Consistent marginals for a spin-½ Heisenberg strip with five sites, two triangles and two pendant spins per cell

Each cell n ∈ ℤ has spins aₙ, bₙ, cₙ, dₙ and fₙ of length ½ (ħ = 1), and

H = Σₙ [aₙ·bₙ + cₙ·dₙ + bₙ·cₙ + bₙ·fₙ + cₙ·fₙ + fₙ·bₙ₊₁ + fₙ·cₙ₊₁].

Bound the ground-state energy per cell, e, by requiring a cluster's density matrix to look translation invariant.

Gaps and percentages come from the printed, rounded numbers.

On the consecutive sites c₁, d₁, f₁, a₂, b₂, c₂, d₂, f₂ (written c₁…f₂), sharing each term equally among its copies gives

K = a₂·b₂ + (1/2) (c₁·d₁ + c₂·d₂ + c₁·f₁ + c₂·f₂) + b₂·c₂ + b₂·f₂ + f₁·b₂ + f₁·c₂,

whose translates add up to H. The lowest sectors of K begin at −2.203 for total spin 0 (14 multiplets), −2.3384 for 1 (28) and −1.767 for 2 (20). So e ≥ −2.3384 (bounds are verified and rounded outwards). Averaged over translations, the true state has the same reduced density matrix (marginal) on c₁d₁f₁ and c₂d₂f₂, and minimizing ⟨K⟩ under that condition raises the bound to −2.2820. To see what matters, each row below requires one more operator to have the same mean on all its copies in the cluster. Each was picked for its gain and simplicity, from up to 13 tried at that step.

operator | copies' means in the previous optimal density matrix | e ≥ | part of the full gain so far
cₙ·dₙ | −0.67, −0.42 | −2.3149 | 42%
cₙ·fₙ | −0.36, −0.18 | −2.2829 | 98%

The multipliers of these conditions add terms that cancel between translates. Rounded, they give the certificate

K′ = a₂·b₂ + 0.1 c₁·d₁ + 0.9 c₂·d₂ + b₂·c₂ + b₂·f₂ + 0.15 c₁·f₁ + 0.85 c₂·f₂ + f₁·b₂ + f₁·c₂.

The lowest sectors of K′ begin at −2.223 for total spin 0, −2.2836 for 1 and −2.138 for 2. So e ≥ −2.2836. The last row's −2.2829 uses the multipliers before rounding, and the full −2.2820 uses all the conditions, in separate certificates.

Matrix-product states of bond dimension χ give e ≤ −2.014 (χ = 2), −2.157 (χ = 4), −2.179 (χ = 8) and −2.180 (χ = 16 to 32). The best product state found has −1.250, so the correlation energy is about 0.930. The table's three lower bounds impose no condition, equal means for the terms of H, and equal marginals. The gap from the third to −2.180 is given relative to the correlation energy.

best cluster tried of each length | states | no condition | terms of H | marginals | gap | time
f₁…f₂ | 64 | −2.289 | −2.289 | −2.289 | 12% | 0.1 s
d₁…f₂ | 128 | −2.289 | −2.289 | −2.286 | 11% | 0.04 s
c₁…f₂ | 256 | −2.3384 | −2.2829 | −2.2820 | 11% | 0.07 s
b₁…f₂ | 512 | −2.411 | −2.268 | −2.245 | 7.0% | 0.1 s
a₁…f₂ | 1024 | −2.41401 | −2.256 | −2.219 | 4.2% | 0.4 s
f₁…f₃ | 2048 | −2.233 | −2.216 | −2.196 | 1.7% | 0.9 s
d₁…f₃ | 4096 | −2.233 | −2.216 | −2.193 | 1.4% | 4 s

Hence −2.193 ≤ e ≤ −2.180. The lower bound comes from the marginals on d₁…f₃, by a separate certificate that is not printed. On d₁…f₃, operators outside H close 64% of the gap left at −2.216.

uncertified mean | optimum on 8 spins | on 12 | trial state
aₙ·bₙ | −0.506 | −0.582 | −0.588
cₙ·dₙ | −0.529 | −0.583 | −0.588
bₙ·cₙ | 0.094 | 0.049 | 0.042
bₙ·fₙ | −0.374 | −0.272 | −0.262
cₙ·fₙ | −0.302 | −0.266 | −0.262
fₙ·bₙ₊₁ | −0.314 | −0.269 | −0.262
fₙ·cₙ₊₁ | −0.350 | −0.270 | −0.262

The optimum has entropy 1.58 bits on c₁…f₂ but 1.68 on c₁d₁f₁, a drop that no translation-invariant state can have.